Free energy of a spin-1/2 Heisenberg cluster of seven sites

Quantum spins a, b, c, d, e, f, g of size 1/2 have H = ΣJ S·S′ = a·d + a·e + b·d + b·e + c·f + c·g − (c·d + c·e + d·e + f·g). With ħ and Boltzmann's constant 1, bound F = −T ln Z at T = 1.

Bounds are rounded outwards (lower ones down, upper ones up), and the gaps between them come from the printed numbers.

There are 2⁷ = 128 states. With X = S(S + 1) = 3/4, the means mₙ of Hⁿ over them are m₁ = 0, m₂ = ΣJ²XX′/3 = (6×(3/4)² + 4×(3/4)²)/3 = 15/8 and, with four triangles, ade, bde, cde and cfg, m₃ = (2/3)ΣΠ(JX) − ΣJ³XX′/6 = (2/3)(−4×27/64) − (9/8)/6 = −21/16. Exact integer traces give the next ones as 291/32, −525/32, 4593/64, −48783/256.

Adding angular momenta, d·(a + b) ≥ −1, e·(a + b) ≥ −1, −d·(c + e) ≥ −1/2, −c·e ≥ −1/4, c·(f + g) ≥ −1 and −f·g ≥ −1/4, so H ≥ −4. Likewise d·(a + b) ≤ 1/2, e·(a + b) ≤ 1/2, −(c·d + c·e + d·e) ≤ 3/4, c·(f + g) ≤ 1/2 and −f·g ≤ 3/4, so H ≤ 3.

Z/128 is the mean over the spectrum of φ(x) = exp(−x), whose derivatives alternate in sign. A Gauss, Radau or Lobatto rule replaces the spectrum by a few weighted nodes with the same first K moments. It fixes none, one or both of those two ends as nodes, and the others are the roots of an orthogonal polynomial. By Hermite's remainder it overestimates Z if it has a node at −4, and otherwise underestimates it.
K = 2: Radau gives (15/143) φ(−4) + (128/143) φ(15/32) ≈ 5.727 + 0.560, so F ≥ −6.691.
   Radau gives (24/29) φ(−5/8) + (5/29) φ(3) ≈ 1.546 + 0.009, so F ≤ −5.293.
K = 3: Lobatto gives (123/1988) φ(−4) + 0.8401 φ(−1/18) + (151/1540) φ(3) ≈ 3.378 + 0.888 + 0.005, so F ≥ −6.304.
   Gauss, from the roots of 40x² + 28x − 75, gives 0.3762 φ((−7 − √799)/20) + 0.6238 φ((−7 + √799)/20) ≈ 2.194 + 0.215, so F ≤ −5.731.
K = 4: Radau, from the roots of 906x² − 161x − 1326, gives 0.026983 φ(−4) + 0.4777 φ(−1.124) + 0.49536 φ(1.302) ≈ 1.473 + 1.470 + 0.135, so F ≥ −5.977.
   Radau, from the roots of 246x² + 371x − 337, gives 0.26445 φ(−2.1464) + 0.6940 φ(0.6382) + 0.04156 φ(3) ≈ 2.262 + 0.367 + 0.002, so F ≤ −5.819.
K = 5: Lobatto, from the roots of 16920x² + 8778x − 24109, gives 0.019316 φ(−4) + 0.37365 φ(−1.481) + 0.58418 φ(0.9621) + 0.022852 φ(3) ≈ 1.055 + 1.643 + 0.223 + 0.001, so F ≥ −5.925.
   Gauss, from the roots of 568x³ + 924x² − 2108x − 987, gives 0.12432 φ(−2.7474) + 0.5145 φ(−0.4125) + 0.3612 φ(1.533) ≈ 1.940 + 0.777 + 0.078, so F ≤ −5.879.
K = 6: Radau, from the roots of x³ + 0.2965x² − 3.475x + 0.2092, gives 0.01212 φ(−4) + 0.2159 φ(−2.045) + 0.4997 φ(0.06058) + 0.2723 φ(1.688) ≈ 0.662 + 1.669 + 0.470 + 0.050, so F ≥ −5.900.
   Radau, from the roots of 3352x³ + 8592x² − 7706x − 10125, gives 0.08514 φ(−2.994) + 0.43935 φ(−0.81182) + 0.4637 φ(1.243) + 0.01178 φ(3) ≈ 1.700 + 0.989 + 0.134 + 0.001, so F ≤ −5.890.

Twenty traces took <0.01 s. Gaps are relative to −T ln 128 − F, which is 1.04 at the last row's midpoint, and K = 11 is skipped.
K | F ≥ | F ≤ | gap
6 | −5.9000 | −5.8901 | 0.95%
7 | −5.8962 | −5.8940 | 0.21%
8 | −5.89503 | −5.89465 | 0.037%
9 | −5.894897 | −5.894833 | 0.0062%
10 | −5.8948552 | −5.8948470 | 0.00079%
12 | −5.89485095 | −5.89485082 | 1.3×10⁻⁵%
For the lower bound at K = 6, the bond-by-bond floor −11/2 gives −5.9106, and the floor −3.68 from a certified diagonalization gives −5.8978.

The susceptibility has χT = tr M²e^(−H/T)/Z, with M = ΣSᶻ. The same rules bound that trace, on the spectrum weighted by M², and it is divided by the opposite bound on Z. The mean of M² over all states is ΣX/3 = 7/4, that of M²H is (2/9)ΣJXX′ = 1/4, and higher powers of H give 73/32, −29/64, 977/128, −953/128. With K = 12:
T | F ≥ | F ≤ | χT ≥ | χT ≤
4 | −19.655 | −19.654 | 1.655 | 1.656
2 | −10.216 | −10.215 | 1.503 | 1.504
1 | −5.895 | −5.894 | 1.122 | 1.123
1/2 | −4.293 | −4.292 | 0.586 | 0.587
1/4 | −3.878 | −3.869 | 0.28 | 0.33